A Landau-level droplet of eight spin-polarized fermions at L = 64 with Gaussian repulsion: bounds from smaller clusters

Eight spin-polarized fermions in the plane are restricted to one Landau level, with orbitals of angular momentum 0, 1, 2, … and total angular momentum L = 64, which leaves 5,812 states. A pair of relative angular momentum m (odd) has the energy V_m = (3/4)^m, as for a Gaussian potential in the lowest level. Bound the least interaction energy E.

Bounds are rounded outwards (lower ones down, upper ones up), the certificate's constant down, and the first term of each S(x) up. Gaps come from the printed numbers.

The energy is Σ V_m n_m, where n_m ≥ 0 is the mean number of pairs with that m, so conditions on the n_m bound it from below. The m of the 28 pairs sum to 8/2 times the part of L that isn't in the centre of mass, so Σ m n_m ≤ 8·64/2 = 256, a mean m ≤ 64/7. The optimum, on the convex hull of V_m, is n₉ = 26 and n₁₁ = 2, with V₉ ≈ 0.07508 and V₁₁ ≈ 0.04224, so E ≥ 26·0.07508 + 2·0.04224 → 2.03.

The guiding-centre structure factor at wave number √x is a mean square. Averaged over directions, that says S(x) = 4 exp(x/2) + Σ n_m L_m(x) ≥ 0, with Laguerre's L_m. With the first term rounded up, that optimum has S(0.4) ≈ 4.89 + 26·(−0.492) + 2·(−0.445) ≈ −8.8. Imposing it at 19 points up to x = 5 gives 5.12, at n₁ ≈ 1.28, n₃ ≈ 1.20, n₅ ≈ 14.82, n₇ ≈ 0.487 and n₁₇ ≈ 10.21 (rounded afterwards). The rounded certificate is V_m ≥ 0.5157 − 0.0268 m + 0.447 L_m(0.4) + 0.0378 L_m(1.2) + 0.000114 L_m(4) for m = 1, 3, …, 63, so E ≥ 28·0.5157 − 0.0268·256 − 0.447·4.89 − 0.0378·7.29 − 0.000114·29.56 ≥ 5.11. The unrounded certificate, which isn't printed, proves the stronger 5.12.

Clusters give another bound. Let e_k(M) be the least energy of k particles with angular momentum M. Any k of the eight have the same energy per pair as the whole, and a mean internal M ≤ 64(k − 1)/7, so the lower convex hull of e_k over all M ≤ 64 bounds that energy. Only M near the mean are listed, but the hull also takes in the others, bounded by diagonalization or by the hull for k − 1.
k = 3, mean M ≤ 128/7: for M = 14 to 23, e₃ ≥ 0.578, 0.4027, 0.4027, 0.4027, 0.2693, 0.2693, 0.2693, 0.1799, 0.1799, 0.1799. The hull rests on M = 18 and 21, so E ≥ (28/3)·[(19/21)·0.2693 + (2/21)·0.1799] ≥ 2.43.
k = 4, mean M ≤ 192/7: for M = 23 to 32, e₄ ≥ 1.0632, 1.028, 0.9738, 0.7973, 0.7973, 0.7803, 0.7534, 0.6, 0.6, 0.591. The hull rests on M = 26 and 30, so E ≥ (28/6)·[(9/14)·0.7973 + (5/14)·0.6] ≥ 3.39.

From above, the best single configuration, in the orbitals 0, 1, 8, 9, 10, 11, 12, 13, has n₁, n₃, …, n₁₅ ≈ 2.91, 4.56, 4.52, 3.84, 2.71, 1.42, 1.10, 1.22 and, from all its unrounded n_m, E ≤ 6.03. Diagonalization gives 1.97, 4.83, 5.15, 3.83, 2.46, 1.65, 1.41, 1.45 and E ≤ 5.58.
bound | largest matrix | E ≥ | gap/5.58 | time
pairs | 1 | 2.03 | 64% | –
pairs and S(x) | 1 | 5.12 | 8.2% | 60 ms
k = 3 | 44 | 2.43 | 56% | 20 ms
k = 4 | 378 | 3.39 | 39% | 0.2 s

For L = 61 to 66, the best of these methods, rerun at each L, put E in [5.44, 5.92], [5.33, 5.82], [5.23, 5.64], [5.12, 5.58], [5.01, 5.53], [4.91, 5.36].